Bounding H² instead of H: eight Majorana fermions with eight couplings

The γᵢ are Hermitian, with γᵢγⱼ + γⱼγᵢ = 2δᵢⱼ, and act on 16 states, of both fermion parities. A string is a Hermitian product such as iγ₁γ₂, and squares to 1. Enclose the lowest eigenvalue E₀ of
  (a) H = −iγ₁γ₇ − 3iγ₂γ₆ − 2iγ₄γ₆ + 2γ₁γ₂γ₆γ₈ − 3γ₁γ₃γ₆γ₈ − 3γ₁γ₅γ₇γ₈ − 3γ₂γ₃γ₅γ₆ + γ₄γ₅γ₇γ₈
  (b) H = −2iγ₁γ₇ − iγ₂γ₆ + 2iγ₄γ₆ + γ₁γ₂γ₆γ₈ + 2γ₁γ₃γ₆γ₈ + 2γ₁γ₅γ₇γ₈ − γ₂γ₃γ₅γ₆ − γ₄γ₅γ₇γ₈

Bounds are rounded outwards (lower ones down, upper ones up). Percentages come from the rounded numbers as printed.

(a) A sum Σ aP of mutually anticommuting strings squares to Σ a², so it is at least −√(Σ a²). Splitting the terms into such groups,
  −3iγ₂γ₆ − 2iγ₄γ₆ − 3γ₁γ₃γ₆γ₈ ≥ −√(9 + 4 + 9) = −√22
  −3γ₂γ₃γ₅γ₆ − 3γ₁γ₅γ₇γ₈ + γ₄γ₅γ₇γ₈ ≥ −√(9 + 9 + 1) = −√19
  −iγ₁γ₇ + 2γ₁γ₂γ₆γ₈ ≥ −√(1 + 4) = −√5
and E₀ ≥ −√5 − √19 − √22 ≥ −11.2854.

In H², only commuting pairs leave cross terms:
  2(−iγ₁γ₇)(−3iγ₂γ₆) = −6γ₁γ₂γ₆γ₇
  2(−iγ₁γ₇)(−2iγ₄γ₆) = −4γ₁γ₄γ₆γ₇
  2(−iγ₁γ₇)(−3γ₁γ₅γ₇γ₈) = 6iγ₅γ₈
  2(−iγ₁γ₇)(−3γ₂γ₃γ₅γ₆) = 6iγ₁γ₂γ₃γ₅γ₆γ₇
  2(−3iγ₂γ₆)(2γ₁γ₂γ₆γ₈) = 12iγ₁γ₈
  2(−3iγ₂γ₆)(−3γ₁γ₅γ₇γ₈) = −18iγ₁γ₂γ₅γ₆γ₇γ₈
  2(−3iγ₂γ₆)(−3γ₂γ₃γ₅γ₆) = −18iγ₃γ₅
  2(−3iγ₂γ₆)(γ₄γ₅γ₇γ₈) = −6iγ₂γ₄γ₅γ₆γ₇γ₈
  2(−2iγ₄γ₆)(−3γ₁γ₅γ₇γ₈) = −12iγ₁γ₄γ₅γ₆γ₇γ₈
  2(2γ₁γ₂γ₆γ₈)(−3γ₁γ₅γ₇γ₈) = −12γ₂γ₅γ₆γ₇
  2(2γ₁γ₂γ₆γ₈)(−3γ₂γ₃γ₅γ₆) = 12γ₁γ₃γ₅γ₈
  2(−3γ₁γ₃γ₆γ₈)(−3γ₁γ₅γ₇γ₈) = 18γ₃γ₅γ₆γ₇
  2(−3γ₁γ₃γ₆γ₈)(−3γ₂γ₃γ₅γ₆) = 18γ₁γ₂γ₅γ₈
So H² = 46 − 6γ₁γ₂γ₆γ₇ − 4γ₁γ₄γ₆γ₇ + 6iγ₅γ₈ + 6iγ₁γ₂γ₃γ₅γ₆γ₇ + 12iγ₁γ₈ − 18iγ₁γ₂γ₅γ₆γ₇γ₈ − 18iγ₃γ₅ − 6iγ₂γ₄γ₅γ₆γ₇γ₈ − 12iγ₁γ₄γ₅γ₆γ₇γ₈ − 12γ₂γ₅γ₆γ₇ + 12γ₁γ₃γ₅γ₈ + 18γ₃γ₅γ₆γ₇ + 18γ₁γ₂γ₅γ₈.

Grouping again,
  −18iγ₃γ₅ − 12γ₂γ₅γ₆γ₇ + 6iγ₅γ₈ ≤ √(324 + 144 + 36) = 6√14
  −6γ₁γ₂γ₆γ₇ + 12iγ₁γ₈ ≤ √(36 + 144) = 6√5
  −4γ₁γ₄γ₆γ₇ + 6iγ₁γ₂γ₃γ₅γ₆γ₇ + 12γ₁γ₃γ₅γ₈ − 18iγ₁γ₂γ₅γ₆γ₇γ₈ ≤ √(16 + 36 + 144 + 324) = 2√130
  18γ₃γ₅γ₆γ₇ + 18γ₁γ₂γ₅γ₈ − 12iγ₁γ₄γ₅γ₆γ₇γ₈ − 6iγ₂γ₄γ₅γ₆γ₇γ₈ ≤ √(324 + 324 + 144 + 36) = 6√23
Thus H² ≤ 46 + 6√5 + 6√14 + 6√23 + 2√130 and E₀ ≥ −11.5519. Here squaring loses, and the first bound stands.

For an upper bound, start from the uniform mixture with iγ₃γ₅ = −1, iγ₂γ₆ = iγ₁γ₇ = 1. With c = cos θ and s = sin θ, U = exp(iθG/2) has U†PU = cP + i·sPG if P anticommutes with G. Apply U in turn for
  G = iγ₁γ₂γ₃γ₆γ₇γ₈, c₁ = 21/29, s₁ = −20/29
  G = γ₂γ₆γ₇γ₈, c₂ = 3/5, s₂ = −4/5
  G = γ₁γ₂γ₃γ₈, c₃ = 15/17, s₃ = 8/17
  G = iγ₂γ₄, c₄ = 24/25, s₄ = 7/25
Only products of the fixed strings have nonzero means in the starting state, so ⟨iγ₁γ₇⟩ = c₂c₃ = 9/17, ⟨iγ₂γ₆⟩ = c₃c₄ = 72/85, ⟨iγ₄γ₆⟩ = c₃s₄ = 21/85, ⟨γ₁γ₂γ₆γ₈⟩ = s₂c₃c₄ = −288/425, ⟨γ₁γ₃γ₆γ₈⟩ = s₃ = 8/17, ⟨γ₁γ₅γ₇γ₈⟩ = −s₁ = 20/29, ⟨γ₂γ₃γ₅γ₆⟩ = c₁c₄ = 504/725, ⟨γ₄γ₅γ₇γ₈⟩ = 0. This gives ⟨H⟩ = −9/17 − 3·(72/85) − 2·(21/85) + 2·(−288/425) − 3·(8/17) − 3·(20/29) − 3·(504/725) ≤ −10.4862.

Hence −11.2854 ≤ E₀ ≤ −10.4862, a gap of 7.6% of the trial energy's depth below the spectrum's mean (at 0). Numerically (uncertified) E₀ ≈ −10.6320, so the lower bound has 82% of the slack.

(b) Grouping the terms,
  −iγ₂γ₆ + 2iγ₄γ₆ ≥ −√(1 + 4) = −√5
  −γ₂γ₃γ₅γ₆ + 2γ₁γ₅γ₇γ₈ ≥ −√(1 + 4) = −√5
  −2iγ₁γ₇ + γ₁γ₂γ₆γ₈ + 2γ₁γ₃γ₆γ₈ − γ₄γ₅γ₇γ₈ ≥ −√(4 + 1 + 4 + 1) = −√10
and E₀ ≥ −2√5 − √10 ≥ −7.6345.

The cross terms are
  2(−2iγ₁γ₇)(−iγ₂γ₆) = −4γ₁γ₂γ₆γ₇
  2(−2iγ₁γ₇)(2iγ₄γ₆) = 8γ₁γ₄γ₆γ₇
  2(−2iγ₁γ₇)(2γ₁γ₅γ₇γ₈) = −8iγ₅γ₈
  2(−2iγ₁γ₇)(−γ₂γ₃γ₅γ₆) = 4iγ₁γ₂γ₃γ₅γ₆γ₇
  2(−iγ₂γ₆)(γ₁γ₂γ₆γ₈) = 2iγ₁γ₈
  2(−iγ₂γ₆)(2γ₁γ₅γ₇γ₈) = 4iγ₁γ₂γ₅γ₆γ₇γ₈
  2(−iγ₂γ₆)(−γ₂γ₃γ₅γ₆) = −2iγ₃γ₅
  2(−iγ₂γ₆)(−γ₄γ₅γ₇γ₈) = 2iγ₂γ₄γ₅γ₆γ₇γ₈
  2(2iγ₄γ₆)(2γ₁γ₅γ₇γ₈) = −8iγ₁γ₄γ₅γ₆γ₇γ₈
  2(γ₁γ₂γ₆γ₈)(2γ₁γ₅γ₇γ₈) = 4γ₂γ₅γ₆γ₇
  2(γ₁γ₂γ₆γ₈)(−γ₂γ₃γ₅γ₆) = 2γ₁γ₃γ₅γ₈
  2(2γ₁γ₃γ₆γ₈)(2γ₁γ₅γ₇γ₈) = 8γ₃γ₅γ₆γ₇
  2(2γ₁γ₃γ₆γ₈)(−γ₂γ₃γ₅γ₆) = −4γ₁γ₂γ₅γ₈
So H² = 20 − 4γ₁γ₂γ₆γ₇ + 8γ₁γ₄γ₆γ₇ − 8iγ₅γ₈ + 4iγ₁γ₂γ₃γ₅γ₆γ₇ + 2iγ₁γ₈ + 4iγ₁γ₂γ₅γ₆γ₇γ₈ − 2iγ₃γ₅ + 2iγ₂γ₄γ₅γ₆γ₇γ₈ − 8iγ₁γ₄γ₅γ₆γ₇γ₈ + 4γ₂γ₅γ₆γ₇ + 2γ₁γ₃γ₅γ₈ + 8γ₃γ₅γ₆γ₇ − 4γ₁γ₂γ₅γ₈.

Grouping again,
  −2iγ₃γ₅ + 4γ₂γ₅γ₆γ₇ − 8iγ₅γ₈ ≤ √(4 + 16 + 64) = 2√21
  −4γ₁γ₂γ₆γ₇ + 2iγ₁γ₈ ≤ √(16 + 4) = 2√5
  8γ₁γ₄γ₆γ₇ + 4iγ₁γ₂γ₃γ₅γ₆γ₇ − 4γ₁γ₂γ₅γ₈ + 2γ₁γ₃γ₅γ₈ ≤ √(64 + 16 + 16 + 4) = 10
  8γ₃γ₅γ₆γ₇ + 4iγ₁γ₂γ₅γ₆γ₇γ₈ − 8iγ₁γ₄γ₅γ₆γ₇γ₈ + 2iγ₂γ₄γ₅γ₆γ₇γ₈ ≤ √(64 + 16 + 64 + 4) = 2√37
Thus H² ≤ 30 + 2√5 + 2√21 + 2√37 and E₀ ≥ −7.4702.

For an upper bound, start from the uniform mixture with iγ₄γ₆ = iγ₅γ₈ = −1, iγ₁γ₇ = 1. Apply U in turn for
  G = γ₁γ₃γ₄γ₈, c₁ = 15/17, s₁ = −8/17
  G = iγ₂γ₄, c₂ = 15/17, s₂ = 8/17
  G = iγ₁γ₂γ₃γ₆γ₇γ₈, c₃ = 24/25, s₃ = −7/25
  G = γ₂γ₆γ₇γ₈, c₄ = 24/25, s₄ = −7/25
Then ⟨iγ₁γ₇⟩ = c₁c₄ = 72/85, ⟨iγ₂γ₆⟩ = c₁s₂ = 120/289, ⟨iγ₄γ₆⟩ = −c₁c₂c₃c₄ = −5184/7225, ⟨γ₁γ₂γ₆γ₈⟩ = c₁s₄ = −21/85, ⟨γ₁γ₃γ₆γ₈⟩ = s₁ = −8/17, ⟨γ₁γ₅γ₇γ₈⟩ = −c₃ = −24/25, ⟨γ₂γ₃γ₅γ₆⟩ = −s₃ = 7/25, ⟨γ₄γ₅γ₇γ₈⟩ = 0. This gives ⟨H⟩ = −2·(72/85) − 120/289 + 2·(−5184/7225) − 21/85 + 2·(−8/17) + 2·(−24/25) − 7/25 ≤ −6.9325.

Hence −7.4702 ≤ E₀ ≤ −6.9325, a gap of 7.8% of the trial energy's depth below the spectrum's mean (at 0). Numerically E₀ ≈ −7.0496, so the lower bound has 78% of the slack.